Three qubits on a chain with antisymmetric exchange, and one mode with bond coupling

With Pauli matrices X, Y, Z and an untruncated oscillator a, in units of a's quantum,
H = 1.5(Z₁ + Z₂ + Z₃) + 0.25(X₁Z₂ − Z₁X₂ + X₂Z₃ − Z₂X₃) + a†a + 0.5(X₁Z₂ − Z₁X₂ − X₂Z₃ + Z₂X₃)(a + a†).
Bound the ground energy E from below, by sums of squares and by constraints on the ground state's moments.

Bounds are rounded outwards (lower ones down, upper ones up). Gaps and percentages come from the printed numbers, unless stated otherwise.

H is real. A Ritz state with up to 16 quanta gives E ≤ −5.16006, which is S ≈ 0.618 below the uncoupled level at −4.542. Dropping the square A†A with A = 0.5(X₁Z₂ − Z₁X₂ − X₂Z₃ + Z₂X₃) + a leaves −1 + 1.5(Z₁ + Z₂ + Z₃) + 0.25(X₁Z₂ − Z₁X₂ + X₂Z₃ − Z₂X₃) + 0.5(Y₁Y₂ − X₁X₃ − Z₁Z₃ + Y₂Y₃), so E ≥ −6.1365, a gap of 1.6 S.

Any other squares A†A may be dropped too, if what remains acts on the qubits alone. Letting A combine a, a† and qubit operators of the same symmetry gives −5.3148, closing 84% of that gap. Further terms in A, the best pair first, with the runners-up in brackets:
Z₁Z₂a and Z₁Z₂a†: −5.2153, 94% closed (in their place, the pair with Z₂Z₃a would reach about −5.2153 and that with Z₁Z₂Z₃a −5.2158).
iX₂Y₃a and iX₂Y₃a†: −5.2083, 95% closed (in their place, the pair with Z₁Y₂Y₃a would reach about −5.2083 and that with Y₂Y₃a −5.2113).
Y₁Z₂Y₃a and Y₁Z₂Y₃a†: −5.2012, 96% closed (in their place, the pair with X₁X₂a would reach about −5.2033 and that with iY₁X₃a −5.2050).

Pruned and rounded, such a certificate is H = R + Σ Qᵢⱼvᵢ†vⱼ, with Q positive semidefinite and given by its lower triangle:
v = (X₁Z₂, iY₁Z₂, Z₁X₂, iZ₁Y₂, X₂Z₃, iY₂Z₃, Z₂X₃, iZ₂Y₃, a, a†),
Q = [0.263; −0.131, 0.08; −0.257, 0.124, 0.256; 0.123, −0.073, −0.117, 0.071; −0.257, 0.124, 0.254, −0.117, 0.256; 0.123, −0.073, −0.117, 0.069, −0.117, 0.071; 0.261, −0.131, −0.257, 0.123, −0.257, 0.123, 0.263; −0.131, 0.078, 0.124, −0.073, 0.124, −0.073, −0.131, 0.08; 0.353, −0.114, −0.37, 0.108, −0.37, 0.108, 0.353, −0.114, 0.786; 0.147, −0.114, −0.13, 0.108, −0.13, 0.108, 0.147, −0.114, 0, 0.214].
Expanding reproduces H's terms with oscillators, here up to adjoints:
X₁Z₂a: 0.353 + 0.147 = 0.5
Z₁X₂a: −0.37 − 0.13 = −0.5
X₂Z₃a: −0.37 − 0.13 = −0.5
Z₂X₃a: 0.353 + 0.147 = 0.5
a†a: 0.786 + 0.214 = 1
iY₁Z₂a: 0.114 − 0.114 = 0
iZ₁Y₂a: −0.108 + 0.108 = 0
iY₂Z₃a: −0.108 + 0.108 = 0
iZ₂Y₃a: 0.114 − 0.114 = 0
What remains is R = −1.554 + 1.238(Z₁ + Z₃) + 1.032Z₂ + 0.146(X₁X₂ + X₂X₃) + 0.25(X₁Z₂ − Z₁X₂ + X₂Z₃ − Z₂X₃) + 0.514(Y₁Y₂ + Y₂Y₃) − 0.522X₁X₃ − 0.156Y₁Y₃ − 0.646Z₁Z₃ − 0.246(X₁X₂Z₃ + Z₁X₂X₃) − 0.248(Y₁Y₂Z₃ + Z₁Y₂Y₃) − 0.468Z₁Z₂Z₃, whose lowest eigenvalue gives E ≥ −5.362. This short version closes 79% of the first gap.

Allowing every A that is linear in the oscillator is the same as minimizing ⟨H⟩ over moments of degree 2 with all ⟨A†A⟩ ≥ 0, and gives −5.1959. An eigenstate also has ⟨[H, O]⟩ = 0, which that optimum violates. Of the most violated cases, these four gain most, with shares from unrounded bounds:
[H, X₂a] = 0.5(Z₁ + Z₃) + 0.5i(X₁Y₂ + Y₂X₃) − X₂a + 3iY₂a + 0.5i(X₁Y₂a − Y₂X₃a) + i(X₁Y₂a² + X₁Y₂a†a + Y₂X₃a² + Y₂X₃a†a) has the mean 0.26. Imposed alone, it closes 40% of what is left.
[H, X₁Z₃a] = 0.5(X₁X₂ − Z₂Z₃) − 0.5i(X₁Z₂Y₃ + Y₁X₂Z₃) − X₁Z₃a + 3iY₁Z₃a + 0.5i(X₁Z₂Y₃a − Y₁X₂Z₃a) − i(X₁Z₂Y₃a² + X₁Z₂Y₃a†a + Y₁X₂Z₃a² + Y₁X₂Z₃a†a) has the mean 0.24. Imposed alone, it closes 32% of what is left.
[H, Z₁X₃a] = −0.5(Z₁Z₂ − X₂X₃) − 0.5i(Y₁Z₂X₃ + Z₁X₂Y₃) − Z₁X₃a + 3iZ₁Y₃a − 0.5i(Y₁Z₂X₃a − Z₁X₂Y₃a) − i(Y₁Z₂X₃a² + Y₁Z₂X₃a†a + Z₁X₂Y₃a² + Z₁X₂Y₃a†a) has the mean 0.24. Imposed alone, it closes 32% of what is left.
[H, X₂Z₃a] = 0.5 + 0.5(Z₁Z₃ − Y₂Y₃) + 0.5iX₁Y₂Z₃ − X₂Z₃a + 3iY₂Z₃a + 0.5iX₁Y₂Z₃a + i(X₁Y₂Z₃a² + X₁Y₂Z₃a†a) has the mean −0.16. Imposed alone, it closes 30% of what is left.
A ground state has ⟨O†[H, O]⟩ ≥ 0 as well, since O cannot lower its energy. One case limits the fourth moment:
O = a²: ⟨X₁Z₂a†²a − Z₁X₂a†²a − X₂Z₃a†²a + Z₂X₃a†²a + 2a†²a²⟩ ≤ 0.

In the table O runs over the products whose commutator fits the degree, and ⟨Oᵢ†[H, Oⱼ]⟩ is a positive matrix. A row keeps the bound from a subset of its constraints if that came out higher.
constraints | moments | lower bound | gap/S | time
degree 2: squares | 199 | −5.1959 | 0.058 | 30 ms
and [H, O] | 199 | −5.1624 | 0.0038 | 50 ms
and O†[H, O] | 199 | −5.16042* | 5.8e-4 | 0.4 s
degree 4: squares alone | 491 | −5.1959 | 0.058 | 0.6 s
and O†[H, O] for O = a² | 491 | −5.1659 | 0.0094 | 0.3 s
and [H, O] | 491 | −5.16052 | 7.4e-4 | 0.5 s
and O†[H, O] | 491 | −5.16042* | 5.8e-4 | 10 s
*Proved, but the solver was too inaccurate to tell whether these constraints give more.
Squares of degree 4 alone gain nothing, as their quartic terms cannot cancel. The solver's residuals are bounded with the ground state's ‖aᵏψ‖ ≤ 2ᵏ, which follows from taking those powers for O. Maximizing ⟨H⟩ under the last row's constraints gives E ≤ −5.1528 with no trial state.

With ⟨H⟩ held below the Ritz bound, the sixth row encloses these moments of the equal mixture of ground states:
moment | first row's optimum (uncertified) | proved
⟨Z₁⟩ | −0.908 | [−0.917, −0.909]
⟨Z₂⟩ | −0.693 | [−0.721, −0.714]
⟨Z₃⟩ | −0.908 | [−0.917, −0.909]
⟨X₁Z₂⟩ | −0.104 | [−0.15, −0.08]
⟨Z₁X₂⟩ | 0.030 | [−0.03, 0.08]
⟨X₂Z₃⟩ | −0.030 | [−0.08, 0.03]
⟨Z₂X₃⟩ | 0.104 | [0.08, 0.15]
⟨X₁Z₂a⟩ | −0.444 | [−0.42, −0.39]
⟨Z₁X₂a⟩ | 0.742 | [0.63, 0.66]